How a potential on N polarizes the rest of HNS

HNS lies in the yz plane, with z pointing from N to S and H on the +y side. It has N–H = 1.04 Å, N–S = 1.58 Å and ∠HNS = 109°. Ĥ is the Coulomb Hamiltonian of 12 electrons (12 more are frozen) in 9 orbitals: 6a′² 7a′² 8a′² 9a′² 2a″² 10a′² of Hartree–Fock (RHF) in cc-pVDZ, and the 3 virtual combinations closest to the STO-3G space. Its rounded integrals define a finite-basis problem, not the continuum one. Energies are in Eh, with totals counted from E(RHF) = −452.482 Eh. The Fock levels are 6a′ −1.221 (60% on N), 7a′ −0.855 (54% on S), 8a′ −0.630 (49% on N), 9a′ −0.531 (61% on N), 2a″ −0.464 (51% on S), 10a′ −0.348 (80% on S), 3a″ 0.095 (51% on N), 11a′ 0.449 (54% on S) and 12a′ 0.550 (52% on H). Percentages are uncertified weights of orbitals on atoms and, below, of vectors in excitations i → a of the RHF determinant (only the largest are listed).

ψ is the lowest of 1316 ¹A′ states (in Cs), with energy E₀. Let O_b be the number of valence electrons on atom b, in Löwdin-orthogonalized projections of the valence STO-3G functions. Adding −εO_a to Ĥ, where a is N, changes ⟨O_b⟩ by εR_b to first order. Bound R_b, first when b is H. Bounds are rounded outwards. Widths are taken from the printed bounds; other table entries, intermediate steps and diagnostics use unrounded values.

As an exception, the self-response's ratio to the uncoupled one comes from the printed numbers. Its range is rounded outwards.

R_b = 2⟨f|K⁻¹|g⟩, where K = Ĥ − E₀, and f and g are the parts of O_aψ and O_bψ orthogonal to ψ. An untimed diagonalization, then verified, supplies ψ and the gap in K ⪰ Δ for each symmetry in which f has a part:
symmetry | states | lowest state | Δ | f consists of | ‖f‖ | ‖g‖ | ⟨f, g⟩
¹A′ | 1315 | 72% 10a′² → 3a″² | 0.222 | 23% 6a′ → 11a′ and 22% 2a″ → 3a″ | 0.936 | 0.6289 | −0.3428

For any x and y, with residuals r = f − Kx and s = g − Ky, J = ⟨f, y⟩ + ⟨x, s⟩ is off by ⟨r|K⁻¹|s⟩. As ‖2K⁻¹ − 1/Δ‖ ≤ 1/Δ, R_b lies in 2J + (⟨r, s⟩ ± ‖r‖‖s‖)/Δ (Barnsley–Robinson). With x = y = 0 this is (−0.3428 ± 0.9360×0.6289)/0.222 ≈ [−4.20, 1.11]. Taking x = f/ω, with f's mean excitation energy ω = 1.07, and y likewise, gives −0.5651 + (−0.008569 ± 0.2724×0.1603)/0.222 ≈ [−0.81, −0.40]. Later rows make J stationary in larger spaces: the span of O_cψ over all atoms c, or excitations of the determinant. Widths are relative to the uncertified R_b = −0.556.
x and y | dimension | ms | 2J | centre shift | ± | R_b | relative width | R_a
x = y = 0 | 0 | 5 | 0 | −1.544 | 2.652 | [−4.20, 1.11] | 955% | [0.00, 7.90]
x ∝ f, y ∝ g | 1 | 9 | −0.565 | −0.039 | 0.197 | [−0.81, −0.40] | 74% | [1.63, 2.31]
span of all O_cψ | 2 | 8 | −0.557 | −0.01 | 0.189 | [−0.76, −0.37] | 70% | [1.64, 2.34]
singles | 11 | 19 | −0.445 | −0.609 | 1.17 | [−2.23, 0.12] | 423% | [1.36, 6.07]
up to doubles | 105 | 18 | −0.451 | −0.586 | 1.083 | [−2.13, 0.05] | 392% | [1.39, 5.92]
up to triples | 395 | 19 | −0.547 | −0.067 | 0.094 | [−0.71, −0.51] | 36% | [1.87, 2.35]
up to quadruples | 890 | 54 | −0.549 | −0.053 | 0.06 | [−0.67, −0.54] | 23% | [1.88, 2.25]
up to quintuples | 1215 | 77 | −0.55549 | −0.00069 | 0.0008 | [−0.5570, −0.5553] | 0.31% | [1.9047, 1.9092]

2J is no bound off the diagonal: it is too high in the row 'singles' and too low in 'x ∝ f, y ∝ g'. The 2 vectors made from the correlated ψ give an interval 5.6 times narrower than the 105 excitations of the determinant.

For all atoms, beside the uncertified sum over uncoupled RHF orbitals:
b | bonds from N | ⟨f, g⟩ | uncoupled | x ∝ f, y ∝ g | span of all O_cψ | up to quintuples | first of all the trial spaces to fix the sign
N | 0 | 0.8762 | 3.257 | [1.63, 2.31] | [1.64, 2.34] | [1.9047, 1.9092] | x ∝ f, y ∝ g
S | 1 | −0.5333 | −2.544 | [−1.80, −1.02] | [−1.81, −1.04] | [−1.3524, −1.3492] | x ∝ f, y ∝ g
H | 1 | −0.3428 | −0.713 | [−0.81, −0.40] | [−0.76, −0.37] | [−0.5570, −0.5553] | x ∝ f, y ∝ g

The signs provably alternate with the number of bonds. By the best bounds on R_a, the self-response is 0.58 to 0.59 times the uncoupled one.